Temple's inequality by Wick ordering in two dimensions

(a) A particle in two dimensions has H = −∇² + V with V = x⁴/2 + y⁴/5 − x²y/4 + x² + y² (ħ²/2m = 1). E₀ is its lowest energy. Enclose E₀ from the mean and variance of H in a Gaussian.
(b) As in (a), with V = x⁴/2 + y⁴/5 − x²y/4 + x² + 4y².

Bounds are rounded outwards (lower ones down, upper ones up), and energy variances are rounded up. Gaps and percentages come from the rounded numbers as printed.

(a) The ground state is unchanged by every reversal of coordinates that keeps V; let E₁ be the next such level. With V₀ = x² + 25y²/16,
  V − V₀ = (1/2)(x² − y²/10 − 1/4)² + (39/200)(y² − 235/156)² + (1/10)(xy − 5x/4)² + 3x²/32 − 2365/4992
V₀'s first such excited state is the one that grows as y times its Gaussian, at 1 + 5/4 + 5/2 = 19/4, so E₁ ≥ 19/4 − 2365/4992 > 21/5 = ρ. If E₁ ≥ ρ, then (H − E₀)(H − ρ) ≥ 0, so a state of mean energy η < ρ and variance σ² gives Temple's bounds η − σ²/(ρ − η) ≤ E₀ ≤ η.

If a Gaussian φ² gives x the variance α, the Wick powers :x²: = x² − α, :x³: = x³ − 3αx and :x⁴: = x⁴ − 6αx² + 3α² are orthogonal, with ⟨(:xⁿ:)²⟩ = n!αⁿ. Mixed powers are their products. In them, the constant term of Hφ/φ is η and the rest gives σ².

Take φ = e^(−3x²/4 − 3y²/4), with variances (1/3, 1/3). Then
  Hφ/φ = x⁴/2 + y⁴/5 − x²y/4 − 5x²/4 − 5y²/4 + 3
    = (1/2):x⁴: + (1/5):y⁴: − (1/4):x²y: − (1/4):x²: − (17/20):y²: − (1/12):y: + 12/5
  σ² = (1/2)²(8/27) + (1/5)²(8/27) + (1/4)²(2/27) + (1/4)²(2/9) + (17/20)²(2/9) + (1/12)²(1/3) ≤ 0.268
with 60% of that from :y²:. So η = 12/5 and E₀ ≥ 12/5 − 0.268/(21/5 − 12/5) = 1013/450 > 2.251.

Take φ = e^(−3x²/4 − 3y²/5), with variances (1/3, 5/12). Then
  Hφ/φ = x⁴/2 + y⁴/5 − x²y/4 − 5x²/4 − 11y²/25 + 27/10
    = (1/2):x⁴: + (1/5):y⁴: − (1/4):x²y: − (1/4):x²: + (3/50):y²: − (1/12):y: + 569/240
  σ² = (1/2)²(8/27) + (1/5)²(625/864) + (1/4)²(5/54) + (1/4)²(2/9) + (3/50)²(25/72) + (1/12)²(5/12) ≤ 0.127
with 58% of that from :x⁴:. So η = 569/240 and E₀ ≥ 569/240 − 0.127/(21/5 − 569/240) > 2.301.

So 2.301 ≤ E₀ ≤ 2.371, a gap of 3.0% of the zero-point energy. Numerically (uncertified) E₀ ≈ 2.3581. On the same scale the lower bounds 2.251 and 2.301 miss it by 4.5% and 2.4%, and the upper bounds 2.400 and 2.371 by 1.8% and 0.55%.

(b) With V₀ = x² + 4y²,
  V − V₀ = (1/2)(x² − y/4)² + (1/5)(y² − 5/6)² + 29y²/96 − 5/36
V₀'s first such excited state is the one that grows as x² times its Gaussian, at 1 + 2 + 2 + 2 = 7, so E₁ ≥ 7 − 5/36 > 34/5 = ρ.

Take φ = e^(−3x²/4 − y²), with variances (1/3, 1/4). Then
  Hφ/φ = x⁴/2 + y⁴/5 − x²y/4 − 5x²/4 + 7/2
    = (1/2):x⁴: + (1/5):y⁴: − (1/4):x²y: − (1/4):x²: + (3/10):y²: − (1/12):y: + 263/80
  σ² = (1/2)²(8/27) + (1/5)²(3/32) + (1/4)²(1/18) + (1/4)²(2/9) + (3/10)²(1/8) + (1/12)²(1/4) ≤ 0.109
with 68% of that from :x⁴:. So η = 263/80 and E₀ ≥ 263/80 − 0.109/(34/5 − 263/80) > 3.256.

So 3.256 ≤ E₀ ≤ 3.288, a gap of 0.98% of the zero-point energy. Numerically (uncertified) E₀ ≈ 3.2771. On the same scale the lower bound misses it by 0.64%, and the upper by 0.33%.